Grand potential of free fermions on a three-dimensional net with coordination 6 and 7 at T = 1

The infinite net has sites A, B and C in each cell (r₁,r₂,r₃). The bonds are A–A(1,0,0), A–B, A–B(0,1,0), A–C, A–C(0,0,−1), A–C(0,−1,−1), B–B(1,0,0), B–C(−1,0,0), B–C(−1,−1,0), C–C(1,0,0) and their translates, where a bare letter means cell 0. Spinless fermions hop with the one-particle matrix h, whose elements are −1 on every bond, at zero chemical potential. With Boltzmann's constant 1, bound W = −T ln 2 − Ω, where Ω is the grand potential per site.

Bounds are rounded outwards (lower ones down, upper ones up), and the gaps between them come from the printed numbers.

Over h's eigenvalues ε, Ω = ⟨ε⟩/2 − T⟨ln 2cosh(ε/2T)⟩. So W is the mean of g(x) = ln cosh((1/2)√x) over the spectrum of x = h². As a sum of T ln(1 + x/ν²) over Matsubara frequencies ν, g has derivatives of alternating sign. The largest absolute row sum of h is 7, so x ≤ 49.

Summing the squares in a row of hᵏ gives the diagonal of h²ᵏ.
At A and C, h²: 7×1² = 7; h⁴: 7² + 4² + 2×3² + 10×2² + 10×1² = 133; h⁶: 21² + 2×20² + 2×19² + 2×17² + 9² + 8² + 6×7² + 7×6² + 2×4² + 19×3² + 2×2² + 12×1² = 3455.
At B, h²: 6×1² = 6; h⁴: 6² + 4×3² + 8×2² + 6×1² = 110; h⁶: 4×19² + 2×17² + 2×8² + 4×7² + 6×6² + 4×4² + 16×3² + 2×2² + 10×1² = 2788.

For k = 0, 1, …, the moments mₖ = ⟨xᵏ⟩ begin 1, 20/3, 376/3, 9698/3, 96536, 9425230/3, 324627970/3, 11637050606/3. The means of (49 − x)xᵏ begin 127/3, 604/3, 8726/3, 185594/3, 4765562/3, 45736100.

A Gauss, Radau or Lobatto rule replaces the spectrum by a few weighted nodes with the same moments up to order K, fixing none, one or both ends of x's range as nodes. The others are the roots of a polynomial that is orthogonal under the weight which vanishes at those ends. The rule integrates a Hermite interpolant of g, whose remainder has one sign, so rules with a node at 0 give lower bounds and the others upper bounds.
K = 1: Lobatto gives (127/147) g(0) + (20/147) g(49), so W ≥ 0.382.
   Gauss gives g(20/3), so W ≤ 0.671.
K = 2: Radau gives (91/141) g(0) + (50/141) g(94/5), so W ≥ 0.527.
   Radau gives 0.9568 g(604/127) + 0.04319 g(49) ≈ 0.4825 + 0.1213, so W ≤ 0.604.
K = 3: Lobatto gives 0.5795 g(0) + 0.40332 g(4363/302) + 0.01714 g(49) ≈ 0 + 0.49585 + 0.04813, so W ≥ 0.543.
   Gauss, from the roots of 52x² − 1541x + 3756, gives 0.83576 g(2.6797) + 0.16424 g(26.955) ≈ 0.2533 + 0.3134, so W ≤ 0.567.
K = 4: Radau, from the roots of 13146x² − 536428x + 3710351, gives 0.4802 g(0) + 0.42997 g(8.8256) + 0.08980 g(31.98) ≈ 0 + 0.3621 + 0.1920, so W ≥ 0.5541.
   Radau, from the roots of 371693x² − 9149967x + 17977850, gives 0.7879 g(2.153) + 0.204436 g(22.4639) + 0.007712 g(49) ≈ 0.1954 + 0.3445 + 0.0217, so W ≤ 0.5616.
K = 5: Lobatto, from the roots of x² − 35.0127x + 198.554, gives 0.43836 g(0) + 0.437121 g(7.1180) + 0.120635 g(27.895) + 0.00388117 g(49) ≈ 0 + 0.3094 + 0.2356 + 0.0109, so W ≥ 0.5559.
   Gauss, from the roots of 5345389x³ − 280881020x² + 3368566653x − 4533217354, gives 0.7085 g(1.537) + 0.23925 g(15.570) + 0.05228 g(35.44) ≈ 0.1282 + 0.3108 + 0.1195, so W ≤ 0.5585.

Gaps are relative to the last row's midpoint, W ≈ 0.557, and some odd K are skipped.
K | W ≥ | W ≤ | gap/W
6 | 0.55704 | 0.55793 | 0.16%
7 | 0.55725 | 0.55757 | 0.057%
8 | 0.55738 | 0.55750 | 0.022%
10 | 0.557428 | 0.557444 | 0.0029%
12 | 0.5574342 | 0.5574364 | 0.00039%
14 | 0.55743501 | 0.55743532 | 5.6×10⁻⁵%
These rules and 14 exact moments took 0.4 s. The high-temperature series begins 5/6 − 47/72 + 4849/4320 − 205139/80640 ≈ −1.241, with growing terms from the second on. At K = 8, knowing only x ≤ 98 gives W ≤ 0.55754, and having no ceiling W ≤ 0.55757, which multiply the gap by 1.3 and 1.6.

Now reverse the hopping's sign on the A–B(0,1,0) bonds.
At A, h²: 7×1² = 7; h⁴: 7² + 3² + 9×2² + 11×1² = 105; h⁶: 2×18² + 4×15² + 9² + 3×6² + 5² + 3×4² + 16×3² + 4×2² + 21×1² = 1991.
At B, h²: 6×1² = 6; h⁴: 6² + 2×3² + 5×2² + 8×1² = 82; h⁶: 17² + 3×15² + 11² + 9² + 4×6² + 2×4² + 8×3² + 4×2² + 22×1² = 1452.
At C, h²: 7×1² = 7; h⁴: 7² + 3² + 10×2² + 11×1² = 109; h⁶: 2×18² + 17² + 3×15² + 11² + 2×7² + 6² + 3×5² + 3×4² + 16×3² + 6×2² + 17×1² = 2175.
The moments become 1, 20/3, 296/3, 5618/3, 119816/3, 2747510/3, …, first differing at m₂. With the same K for both models, it takes K = 3 to prove that this lowers Ω, by W ≥ 0.572 against the old bound, W ≤ 0.567.